Twelve electrons with spin and two valleys in a two-dimensional parabolic dot

N = 12 electrons with spin and two valleys have H = Σ½(pᵢ² + rᵢ²) + ΣV(rᵢⱼ) on ℝ², in oscillator units, with V = 1/r for each of 66 pair distances r. E is the ground-state energy.

Bounds are rounded outwards (lower ones down, upper ones up), and the constants in the tangent and Onsager bounds in the safe direction. Gaps come from the printed numbers.

Filling shells gives 4 × 1 + 8 × 2 = 20 for V = 0, of which 19 is internal. Keeping fractions x of the internal kinetic energy and y of the trap leaves 19√(xy).

Tangent: convexity in r² gives 1/r ≥ 3/(2 × 2.55) − r²/(2 × 2.55³). Over 66 pairs that uses 12 × 1/2.55³ ≤ 0.72371 of the trap, so E ≥ 1 + 19√0.27629 + 99/2.55, at least 49.81.

Pairs: give them 0.9 of the kinetic energy and 0.98 of the trap, as 1.8p²/12 + 0.98r²/24 + 1/r each. Its levels are certified to be at least 0.7844 if even and 0.8149 if odd, and the Young diagram [4³] allows the most even pairs, (66 + 6)/2 = 36. So E ≥ 1 + 19√(0.1 × 0.02) + 36 × 0.7844 + 30 × 0.8149 ≥ 54.53. Giving them everything, as Hall and Post do, yields 54.65, which is better.

Onsager: centre a countercharge 12 on the centre of mass, ρ = 0, with surface density ∝ √(3.4² − ρ²). In the plane its potential is at least 9π(1 − ρ²/23.12)/3.4, and its self-energy is 43.2π/3.4. Spreading each electron on a sphere of radius 3.4/√36 costs at most √36/3.4. As field energy is positive, ΣV + 0.71938 × ½Σρᵢ² ≥ 1 × (59.875 − 21.177) up to rounding, so E ≥ 1 + 19√0.28062 + 38.698, at least 49.76.

From above, take the closed-shell determinant at internal frequency Ω. By relative quanta q, with 1/r in units of √(πΩ/2):
q | pairs | ⟨1/r⟩ | product
0 | 27 | 1 | 27.000
1 | 30 | 1/2 | 15.000
2 | 9 | 1/2 | 4.500
The sum is 46.500, so the energy is 1 + 9.5(Ω + 1/Ω) + 58.279√Ω, and Ω = 0.42 gives E ≤ 65.38.

Relative to the shift 65.38 − 20, the gaps are 34% for the tangent, 24% for pairs and 34% for Onsager, so 54.65 ≤ E ≤ 65.38.

For other N:
N | free | tangent point | tangent bound | radius | Onsager | Ω | upper
6 | 8 | 2.15 | 15.87 | 2.95 | 14.31 | 0.49 | 20.53
11 | 18 | 2.5 | 43.24 | 3.35 | 42.67 | 0.43 | 56.58
13 | 23 | 2.65 | 57.22 | 3.5 | 57.82 | 0.42 | 75.12
24 | 56 | 3.15 | 158.92 | 4.15 | 173.27 | 0.38 | 210.22